Two coupled potential curves

(a) A particle on the line with two internal states has H = −d²/dx² + [[V₁, C], [C, V₂]] (ħ²/2m = 1), with V₁ = 4x² + x, V₂ = 4x² + 1 and C = x. Enclose its lowest energy E₀.
(b) As in (a), with V₁ = 4x² + 2x.
(c) As in (a), with V₁ = 4x² + 4x.

Bounds are rounded outwards (lower ones down, upper ones up). Gaps and percentages come from the rounded numbers as printed.

(a) Each channel obeys −d²/dx² ≥ W′ − W² with a W of its own. So with Uᵢ = Vᵢ + Wᵢ′ − Wᵢ², H ≥ E if U₁ > E and (U₁ − E)(U₂ − E) ≥ C² everywhere.

Take W₁ = W₂ = 7x/4 + 1/4, and E = 8/5. Then
  U₁ − E = 15x²/16 + x/8 + 7/80 = (15/16)(x + 1/15)² + 1/12
  U₂ − E = 15x²/16 − 7x/8 + 87/80
  (U₁ − E)(U₂ − E) − C² = 225x⁴/256 − 45x³/64 − x²/128 + 19x/320 + 609/6400 = (x − 3/5)²[(225/256)(x + 1/5)² + 1/18] + (1/144)(x + 3)²
so E₀ ≥ 8/5 = 1.6.

Take W₁ = W₂ = 7x/4 + 1/4, and E = 13/8. Then
  U₁ − E = 15x²/16 + x/8 + 1/16 = (1/16)(x + 1)² + 7x²/8
  U₂ − E = 15x²/16 − 7x/8 + 17/16
  (U₁ − E)(U₂ − E) − C² = 225x⁴/256 − 45x³/64 − 7x²/128 + 5x/64 + 17/256 = (x − 3/5)²[(225/256)(x + 1/5)² + 85/5696] + (1/1424)(x + 83/10)²
so E₀ ≥ 13/8 = 1.625.

Upper bound. Put exp(−a(x − bᵢ)²/2) in channel i, with overlap exp(−a(b₁ − b₂)²/4). For a = 2, b₁ = −1/6 and b₂ = 2/3, the channels' energies are 1 + 1 − 1/18 = 35/18 and 1 + 1 + 25/9 = 43/9, and their coupling is e^(−25/72)/4. So E₀ ≤ 121/36 − √((17/12)² + e^(−25/36)/16) < 1.934.

So 1.625 ≤ E₀ ≤ 1.934, a gap of 16% of the height above the lower adiabatic curve's minimum (1.96). Numerically (uncertified) E₀ ≈ 1.8826. On the same scale the lower bounds 1.600 and 1.625 miss it by 14% and 13%, and the upper by 2.6%.

(b) Take W₁ = W₂ = 7x/4 + 3/8, and E = 4/3. Then
  U₁ − E = 15x²/16 + 11x/16 + 53/192 = (15/16)(x + 11/30)² + 3/20
  U₂ − E = 15x²/16 − 21x/16 + 245/192
  (U₁ − E)(U₂ − E) − C² = 225x⁴/256 − 75x³/128 − 229x²/512 + 791x/1536 + 12985/36864 = (x + 1/2)²[(225/256)(x − 5/6)² + 11/64] + (1/64)(x + 19/6)²
so E₀ ≥ 4/3 > 1.33.

For a = 2, b₁ = −1/4 and b₂ = 0, the channels' energies are 1 + 1 − 1/4 = 7/4 and 1 + 1 + 1 = 3, and their coupling is −e^(−1/32)/8. So E₀ ≤ 19/8 − √((5/8)² + e^(−1/16)/64) < 1.74.

So 1.33 ≤ E₀ ≤ 1.74, a gap of 21% of the height above the lower adiabatic curve's minimum (1.98). Numerically (uncertified) E₀ ≈ 1.684. On the same scale the lower bound misses it by 18%, and the upper by 2.8%.

(c) Take W₁ = W₂ = 3x/2 + 3/4, and E = 1/3. Then
  U₁ − E = 7x²/4 + 7x/4 + 29/48 = (7/4)(x + 1/2)² + 1/6
  U₂ − E = 7x²/4 − 9x/4 + 77/48
  (U₁ − E)(U₂ − E) − C² = 49x⁴/16 − 7x³/8 − 103x²/96 + 139x/96 + 2233/2304 = (x + 1/2)²[(49/16)(x − 9/14)² + 11/15] + (1/10)(x + 13/6)²
so E₀ ≥ 1/3 > 0.333.

For a = 2, b₁ = −1/2 and b₂ = −1/2, the channels' energies are 1 + 1 − 1 = 1 and 1 + 1 + 2 = 4, and their coupling is −1/2. So E₀ ≤ 5/2 − √((3/2)² + 1/4) = 5/2 − √10/2 < 0.919.

So 0.333 ≤ E₀ ≤ 0.919, a gap of 29% of the height above the lower adiabatic curve's minimum (2.00). Numerically (uncertified) E₀ ≈ 0.9112. On the same scale the lower bound misses it by 29%, and the upper by 0.39%.